Free energy of the spin-½ Kitaev–Heisenberg model on the honeycomb lattice at T = 6

The infinite honeycomb lattice has sites A and B in each cell (x,y). With a bare letter meaning cell 0, the bonds of type 1 are the translates of A–B; those of type 2 are the translates of A–B(−1,0); those of type 3 are the translates of A–B(0,−1). Each site has Pauli matrices X, Y, Z, and H is the sum of 2 XᵢXⱼ − YᵢYⱼ − ZᵢZⱼ over bonds of type 1, −XᵢXⱼ + 2 YᵢYⱼ − ZᵢZⱼ over bonds of type 2 and −XᵢXⱼ − YᵢYⱼ + 2 ZᵢZⱼ over bonds of type 3. Bound f = −T ln tr e^(−H/T) per site.

Bounds are rounded outwards (lower ones down, upper ones up). Gaps and their scale Δ come from the printed numbers, and Δ is rounded up.

Cover the lattice with copies of a tile of N sites. The product of their Gibbs states gives Nf ≤ −T ln tr e^(−H_tile/T) + ⟨cut bonds⟩ (Gibbs–Bogoliubov). For a lower bound, put bonds related by H's symmetries in one class, and divide each coupling in the tile by the share of its class that the tiles keep. H is then the mean of that tiling's symmetric images, and as f is concave in H, Nf is at least the scaled tile's free energy.

The tile 1 = A, 2 = B has these levels.
even number of ↓: on ↑↑, ↓↓, [−1, 3; 3, −1] gives −4, 2
odd number of ↓: on ↑↓, ↓↑, [1, 1; 1, 1] gives 0, 2
The trace is e^(2/3) + 1 + 2e^(−1/3) ≈ 4.3808, and the cut bonds average zero, so f ≤ −4.4316. Scaling 1–2 by 3 makes the trace e^(2) + 1 + 2e^(−1) ≈ 9.1248, so f ≥ −6.6330.

The tile 1 = B(0,−1), 2 = A, 3 = B, 4 = A(0,1), repeated by (1,0) and (0,2), has these levels.
even number of ↓: the characteristic polynomial has the factor E⁴ − 60E² + 144E + 144, and the levels are −8.645, −6, 1 − √17, −0.761, 4, 4.225, 1 + √17, 5.181
odd number of ↓: −2 − 2√2, −1 − √13, 1 − √5, 0, −2 + 2√2, −1 + √13, 1 + √5, 4
With them unrounded, the trace is e^(1.44) + e^(1) + e^(0.80) + e^(0.77) + e^(0.52) + … ≈ 20.85, so f ≤ −4.5560. Scaling 1–2, 2–3, 3–4 by 2 makes the trace e^(2.88) + e^(2) + e^(1.61) + e^(1.54) + e^(1.04) + … ≈ 44.154, so f ≥ −5.6816.

These are the bounds from the most compact tiles found, with times that leave out that search.
N | bonds kept | f ≥ | f ≤ | time
2 | 1 of 3 | −6.6330 | −4.4316 | 0.01 s
4 | 3 of 6 | −5.6816 | −4.5560 | <0.01 s
6 | 6 of 9 | −5.3062 | −4.6812 | 0.02 s
10 | 11 of 15 | −5.1930 | −4.7274 | 0.6 s

Now order the sites by y, then x, then letter. Give each a shield, a few earlier sites, and let h be its bonds to earlier sites. By strong subadditivity, f is at least the mean over sites of ⟨h⟩ − T[S(site and shield) − S(shield)]. Each term alone is at least −T ln λmax(R), where R is e^(−h/T) traced over the site.
A has the earlier neighbours B(−1,0), B(0,−1), and R has eigenvalues 2.050, 2.461 (×2), 2.585. Its shield then grows by B(1,−1), B(2,−1), B(3,−1).
B has the earlier neighbour A, and R = 2.190. Its shield then grows by B(1,−1), B(−1,0), B(2,−1), B(3,−1).
So −3 ln(2.585 × 2.190) gives f ≥ −5.21. The Markov entropy decomposition instead minimizes that mean over density matrices that agree wherever their images under H's symmetries overlap, with shields grown to k sites. Its gap to the best tiling's f ≤ −4.7274 is given relative to Δ = 0.795, the most that the best lower bound lets f lie below −T ln 2.
k | unknown averages | f ≥ | gap/Δ | time
1 | 4 | −5.0692 | 43% | 0.09 s
2 | 6 | −4.9738 | 31% | 0.07 s
3 | 29 | −4.9539 | 28% | 0.1 s
4 | 184 | −4.9532 | 28% | 0.4 s
5 | 865 | −4.9532 | 28% | 4 s

These are some uncertified averages in the density matrices that attain those bounds, with a dash where none of them holds the sites.
average | k = 1 | k = 2 | k = 5
⟨XX⟩ on A, B | −0.339 | −0.336 | −0.324
⟨YY⟩ on A, B | 0.275 | 0.219 | 0.205
⟨XX⟩ on B(−1,0), B(0,−1) | 0.289 | 0.089 | 0.032
⟨XX⟩ on A, B(1,−1) | – | −0.233 | −0.018

For comparison, the high-temperature series −T ln 2 − (9/2)T⁻¹ − 3T⁻² + (63/4)T⁻³ is no bound. It is set beside the bounds on f here.
T | k = 4 ≥ | tiles ≤ | series
24 | −16.828 | −16.776 | −16.827
12 | −8.710 | −8.602 | −8.704
6 | −4.954 | −4.727 | −4.919
3 | −3.597 | −3.122 | −3.329
3/2 | −3.445 | −2.641 | −0.706